A renormalized lower bound for the spin-½ XXZ chain with a Dzyaloshinskii–Moriya term

Each site n ∈ ℤ has a spin Sₙ of length ½ (ħ = 1), and

H = Σₙ [SˣₙSˣₙ₊₁ + SʸₙSʸₙ₊₁ + 1.5 SᶻₙSᶻₙ₊₁ + 0.5 (SᶻₙSˣₙ₊₁ − SˣₙSᶻₙ₊₁)].

Bound the ground-state energy per site, e, by consistent marginals that a matrix-product tensor compresses.

Bounds are rounded outwards (lower ones down, upper ones up). Gaps come from the printed numbers.

Turning every second spin by π about y makes the summand −SˣₙSˣₙ₊₁ + SʸₙSʸₙ₊₁ − 1.5 SᶻₙSᶻₙ₊₁ − 0.5 SᶻₙSˣₙ₊₁ + 0.5 SˣₙSᶻₙ₊₁, and all below is in that frame. Take the matrix-product state with A(↑) = [[2, 0], [0, 0]] and A(↓) = [[0, 1], [1, 0]]. On the entries 11, 12, 22 of a symmetric M, its transfer map M → ΣAMAᵀ is [[4, 0, 1], [0, 1, 0], [1, 0, 0]], with leading eigenvalue 2 + √5 ≈ 4.24. Contracting with the fixed point [[0.809, 0], [0, 0.191]] (shown rounded) on both sides gives ⟨SˣₙSˣₙ₊₁⟩ = 0.10557, ⟨SʸₙSʸₙ₊₁⟩ = −0.10557, ⟨SᶻₙSᶻₙ₊₁⟩ = 0.20015, ⟨SᶻₙSˣₙ₊₁⟩ = 0.00000 and ⟨SˣₙSᶻₙ₊₁⟩ = 0.00000, so e ≤ −0.5113. Bond dimension χ = 48 gives e ≤ −0.5501. The best product state found has −0.3750, which puts the correlation energy at about 0.1751. Gaps to −0.5501, in brackets below, are fractions of that.

Minimizing the energy over density matrices of a window whose left and right marginals agree gives e ≥ −0.924 on 2 sites (214%), −0.618 on 3 (39%), −0.618 on 4 (39%), −0.578 on 5 (16%), −0.578 on 6 (16%) and −0.566 on 7 (9.1%), the last in 2 s.

Beyond six sites, keep only ω = (1⊗W⊗1)ρ(1⊗W⊗1)ᵀ, of side 4χ², where W sends the inner spins to the product of their matrices: ↑↑ → [[4, 0], [0, 0]], ↑↓ → [[0, 2], [0, 0]], ↓↑ → [[0, 0], [2, 0]], ↓↓ → [[1, 0], [0, 1]], and so on. If R and L multiply in one more spin's matrix on the right and on the left, the next length's ω′ ⪰ 0 has tr_right ω′ = (1⊗R)ω(1⊗R)ᵀ and tr_left ω′ = (L⊗1)ω(L⊗1)ᵀ. The true state meets all these conditions whatever the tensor, so each entry below is a lower bound on e. A column ends when it stalls, closes the gap or grows costly.

sites | side of ρ | the tensor above | a χ = 3 tensor with energy −0.520 | a χ = 4 tensor with energy −0.523
8 | 256 | −0.566 (9.1%), 0.3 s | −0.566 (9.1%), 0.6 s | −0.566 (9.1%), 3 s
12 | 4096 | −0.562 (6.8%), 0.4 s | −0.5572 (4.1%), 2 s | −0.5566 (3.7%), 12 s
16 | 65536 | −0.561 (6.2%), 0.5 s | −0.5552 (2.9%), 3 s | −0.5541 (2.3%), 29 s
24 | 2²⁴ | −0.561 (6.2%), 0.8 s | −0.5545 (2.5%), 4 s | −0.5525 (1.4%), 44 s
32 | 2³² | not run | −0.5545 (2.5%), 7 s | not run

Compression leaves a gap of 0.0024 at best in this table, 6.6 times smaller than the 0.0159 of seven full sites. A random χ = 2 tensor gives −0.561 (6.2%) on 12 sites, which beats the tensor above there. Altogether −0.5525 ≤ e ≤ −0.5501. The lower bound comes from the table's entry for 24 sites and χ = 4, and the upper from the state with χ = 48, by separate certificates that are not printed.

uncertified mean, in the turned frame | optimum on 24 sites, χ = 4 | a trial state of large χ
SˣₙSˣₙ₊₁ | 0.1325 | 0.1318
SʸₙSʸₙ₊₁ | −0.1346 | −0.1339
SᶻₙSᶻₙ₊₁ | 0.1530 | 0.1531
SᶻₙSˣₙ₊₁ | 0.0559 | 0.0548
SˣₙSᶻₙ₊₁ | −0.0559 | −0.0548